Closed walks for free fermions on an infinite chain of linked squares

Each site has one fermion mode, and the number of particles is free. H is the sum of h over all shifts of the site numbers by multiples of 4. Enclose the ground-state energy per cell, e₀, for
  (a) h = (−c₁†c₂ − c₁†c₃ − 2c₂†c₄ − 2c₃†c₄ − 2c₄†c₅ + h.c.)
  (b) h = (−c₁†c₂ − c₁†c₃ − c₂†c₄ − c₃†c₄ + c₄†c₅ + h.c.) + c₄†c₄
  (c) h = (−c₁†c₂ − c₁†c₃ − c₂†c₄ − c₃†c₄ − c₄†c₅ + h.c.)
  (d) h = (−c₁†c₂ − c₁†c₃ − c₂†c₄ − c₃†c₄ − c₄†c₅ + h.c.) + c₁†c₁ + c₂†c₂ + c₃†c₃ − c₄†c₄

Bounds, including intermediate ones, are rounded outwards (lower ones down, upper ones up). Percentages come from the rounded numbers as printed.

(a) Let T be the one-particle matrix, with traces per cell. Filling its negative levels gives e₀ = (tr T − S)/2, with S = tr |T|. S is bounded through the traces of powers of T, which are sums over closed walks. Here tr T = 0. Applied to each site's unit vector, T, T² and T³ give the nonzero amplitudes (with × marking repeats)
  site 1: {−2, −1 ×2}, {4 ×3, 6}, {−28, −14 ×2, −8 ×2}
  site 2 (and 3, in another order): {−2, −1}, {2, 4, 5 ×2}, {−28, −14, −4 ×4}
  site 4: {−2 ×3}, {2 ×2, 4, 12}, {−28 ×3, −8 ×2}
Their squared norms add up to tr T² = 6 + 2·5 + 12 = 28, tr T⁴ = 84 + 2·70 + 168 = 392 and tr T⁶ = 1304 + 2·1044 + 2480 = 5872. By Hölder's inequality, √((tr T²)³/tr T⁴) ≤ S ≤ √(n tr T²) for n sites. That is √(28³/392) ≤ S ≤ √(4·28), or 7.4833 ≤ S ≤ 10.5831.

By the rows' sums of absolute values, every level has a size x between 0 and 6. Sum over the levels a polynomial that is nonnegative there, and whose only odd power is x:
  (2x − 5)²(6 − x)(x + 11) = −4x⁴ + 339x² − 1445x + 1650, so S ≤ (−4·392 + 339·28 + 1650·4)/1445 ≤ 10.0513
  (x² − 5x + 4)²(x² + 10x + 29) = x⁶ − 38x⁴ + 573x² − 1000x + 464, so S ≤ (5872 − 38·392 + 573·28 + 464·4)/1000 = 8.876
Finally, e₀ = −S/2.

Hence −4.438 ≤ e₀ ≤ −3.7416, a gap of 19% of the upper bound's depth below the spectrum's mean (at 0). A grid of wavevectors gives −4.056 (uncertified).

(b) Here tr T = 1. Applied to each site's unit vector, T, T² and T³ give the nonzero amplitudes
  site 1: {−1 ×2, 1}, {−1 ×2, 1, 2, 3}, {−5 ×2, −1 ×2, 1, 2 ×3, 6}
  site 2 (and 3): {−1 ×2}, {−1 ×3, 2 ×2}, {−6, −5, −1 ×2, 1 ×6}
  site 4: {−1 ×2, 1 ×2}, {−1 ×4, 1, 2, 4}, {−6 ×2, −1 ×2, 2 ×3, 6, 7}
So tr T² = 3 + 2·2 + 4 = 11, tr T⁴ = 16 + 2·11 + 25 = 63 and tr T⁶ = 101 + 2·69 + 171 = 410. By Hölder's inequality, √(11³/63) ≤ S ≤ √(4·11), or 4.5964 ≤ S ≤ 6.6333.

Now x ≤ 4:
  (2x − 3)²(4 − x)(x + 7) = −4x⁴ + 139x² − 363x + 252, so S ≤ (−4·63 + 139·11 + 252·4)/363 = 2285/363 ≤ 6.2948
  (2x² − 7x + 5)²(4x² + 28x + 59) = 16x⁶ − 272x⁴ + 2211x² − 3430x + 1475, so S ≤ (16·410 − 272·63 + 2211·11 + 1475·4)/3430 = 3929/686 ≤ 5.7275
  x(2x − 5)²(4 − x)(36x² + 324x + 845) = −144x⁶ + 4504x⁴ − 56325x² + 84500x, so S ≥ (144·410 − 4504·63 + 56325·11)/84500 ≥ 4.6729
Finally, e₀ = (1 − S)/2.

Hence −2.3638 ≤ e₀ ≤ −1.8364, a gap of 23% of the upper bound's depth below the spectrum's mean (at 1/2). A grid of wavevectors gives −2.045.

(c) Here tr T = 0. Applied to each site's unit vector, T, T² and T³ give the nonzero amplitudes
  site 1 (and 4): {−1 ×3}, {1 ×2, 2, 3}, {−5 ×3, −2 ×2}
  site 2 (and 3): {−1 ×2}, {1 ×2, 2 ×2}, {−5 ×2, −1 ×4}
So tr T² = 2·3 + 2·2 = 10, tr T⁴ = 2·15 + 2·10 = 50 and tr T⁶ = 2·83 + 2·54 = 274. By Hölder's inequality, √(10³/50) ≤ S ≤ √(4·10), or 4.4721 ≤ S ≤ 6.3246.

Now x ≤ 3:
  (2x − 3)²(3 − x)(x + 6) = −4x⁴ + 99x² − 243x + 162, so S ≤ (−4·50 + 99·10 + 162·4)/243 = 1438/243 ≤ 5.9177
  (2x² − 6x + 3)²(2x² + 12x + 21) = 8x⁶ − 108x⁴ + 594x² − 648x + 189, so S ≤ (8·274 − 108·50 + 594·10 + 189·4)/648 = 436/81 ≤ 5.3828
  x(x − 2)²(3 − x)(7x² + 49x + 100) = −7x⁶ + 131x⁴ − 1012x² + 1200x, so S ≥ (7·274 − 131·50 + 1012·10)/1200 = 343/75 ≥ 4.5733
Finally, e₀ = −S/2.

Hence −2.6914 ≤ e₀ ≤ −2.2866, a gap of 18% of the upper bound's depth below the spectrum's mean (at 0). A grid of wavevectors gives −2.452.

(d) Here tr T = 2. Applied to each site's unit vector, T, T² and T³ give the nonzero amplitudes
  site 1: {−1 ×3, 1}, {−2 ×2, 1 ×2, 2, 4}, {−8 ×2, −6, −2 ×2, 1 ×2, 2, 8}
  site 2 (and 3): {−1 ×2, 1}, {−2, 1 ×2, 2, 3}, {−8, −6, −1 ×4, 1 ×2, 4, 5}
  site 4: {−1 ×4}, {1 ×2, 2, 4}, {−6 ×3, −4, −2 ×2, 1 ×2, 2}
So tr T² = 4 + 2·3 + 4 = 14, tr T⁴ = 30 + 2·19 + 22 = 90 and tr T⁶ = 242 + 2·147 + 138 = 674. By Hölder's inequality, √(14³/90) ≤ S ≤ √(4·14), or 5.5216 ≤ S ≤ 7.4834.

Now x ≤ 4:
  (2x − 3)²(4 − x)(x + 7) = −4x⁴ + 139x² − 363x + 252, so S ≤ (−4·90 + 139·14 + 252·4)/363 = 2594/363 ≤ 7.1461
  (x² − 4x + 3)²(x² + 8x + 19) = x⁶ − 23x⁴ + 235x² − 384x + 171, so S ≤ (674 − 23·90 + 235·14 + 171·4)/384 = 1289/192 ≤ 6.7136
  x(2x − 5)²(4 − x)(36x² + 324x + 845) = −144x⁶ + 4504x⁴ − 56325x² + 84500x, so S ≥ (144·674 − 4504·90 + 56325·14)/84500 ≥ 5.6833
Finally, e₀ = (2 − S)/2.

Hence −2.3568 ≤ e₀ ≤ −1.8416, a gap of 18% of the upper bound's depth below the spectrum's mean (at 1). A grid of wavevectors gives −2.221.